C–H stretches of chloroallene with 3 quanta

In chloroallene (SMILES C=C=CCl), take 2 C–H bonds that share their C atom, namely those of the CH₂ group, and no other motion. With Δrᵢ a bond's extension and Morse parameters a = 1.93 Å⁻¹, let xᵢ = aᵢΔrᵢ ∈ ℝ, pᵢ = −i∂/∂xᵢ and yᵢ = 1 − exp(−xᵢ). Masses, angles and B3LYP/def2-SVP force constants, rounded, give in cm⁻¹

H = 67.5(p₁² + p₂²) − 4.77p₁p₂ + 37100(y₁² + y₂²) + 410y₁y₂.

With eigenvalues E₀ ≤ E₁ ≤ … counted by multiplicity, enclose the cluster E₆ to E₉, in which the bonds share 3 quanta. All claims are about this model, not about experiment.

Bounds, including derived ones and the highest Ritz value, are rounded outwards (lower ones down, upper ones up), and the fraction paid for each cross term is rounded up. Percentages come from the printed numbers.

Uncoupled, the Morse levels are 3164.964(v + ½) − 67.5(v + ½)². In products of those states the cluster's diagonal energies are 11817.4 for |30⟩, |03⟩; 12088.9 for |21⟩, |12⟩. Moving one quantum gives elements such as ⟨30|H|21⟩ = −71.2 and ⟨21|H|12⟩ = −82.4; for harmonic bonds 1 and 2 with a single quantum it would be −2.385·23.44 + 205/23.44 = −47.2, where 23.44 is √(37100/67.5). The eigenvalues of this block are the usual local-mode estimate, and are not bounds.

To count levels, pay for each cross term out of its two squares (2|ab| ≤ a² + b²). That leaves 0.964 of the pᵢ² terms and 0.994 of the yᵢ² terms, so H is at least a sum of Morse oscillators with levels 3098.136(v + ½) − 65.07(v + ½)². It gives E₆ ≥ 11579.1, which is 210 too low. But it has just 10 states with at most 3 quanta, and the lowest of the others, |04⟩, proves E₁₀ ≥ 14156.7.

That is 1972 above the highest Ritz value in those 10 products, 12185.08, so Temple's inequality, with that Ritz vector's variance, gives E₉ ≥ 12174.89. For the other levels it would divide by spacings inside the cluster. Lehmann's method needs only the outer gap: if (H − λ)(H − 14156.7) is negative on a j-dimensional space, then E_(10−j) > λ. The table gives the distance between Lehmann's and Ritz's bounds before rounding (but with their floating-point margins), for three levels and for the widest in the cluster, which is also given relative to the cluster's spread of 392.

quanta in the basis | functions | E₀ | E₆ | E₉ | widest | widest/spread | time
≤ 3 | 10 | 0.0023 | 6.5 | 10 | 11 | 2.8% | 30 ms
≤ 5 | 21 | 2.3×10⁻⁵ | 1.3 | 0.68 | 1.7 | 0.43% | 20 ms
≤ 7 | 36 | 7.0×10⁻⁷ | 0.026 | 0.017 | 0.027 | 0.0069% | 30 ms
≤ 9 | 55 | 1.8×10⁻⁷ | 0.00080 | 0.00064 | 0.00090 | 0.00023% | 50 ms

The best enclosures are 3130.75797 ≤ E₀ ≤ 3130.75798 and the following. The last column is the Ritz state's weight on products with all quanta in one bond, uncertified.

level | enclosure | block's eigenvalue | which is | weight
E₆ | [11789.1792, 11789.1801] | 11791.54 | too high | 0.89
E₇ | [11802.4390, 11802.4400] | 11804.90 | too high | 0.97
E₈ | [12029.4844, 12029.4854] | 12032.25 | too high | 0.11
E₉ | [12181.5098, 12181.5105] | 12183.95 | too high | 0.03

The same calculation encloses the lower clusters. The lowest 2 levels of a cluster span [88.380, 88.381] with 1 quantum, [44.530, 44.531] with 2 and [13.258, 13.261] with 3. So for these C–H bonds the span provably shrinks from 1 to 3 quanta.

Gaps and ratios use the printed bounds unless stated. Intermediate decimals and uncertified values are each rounded from full precision.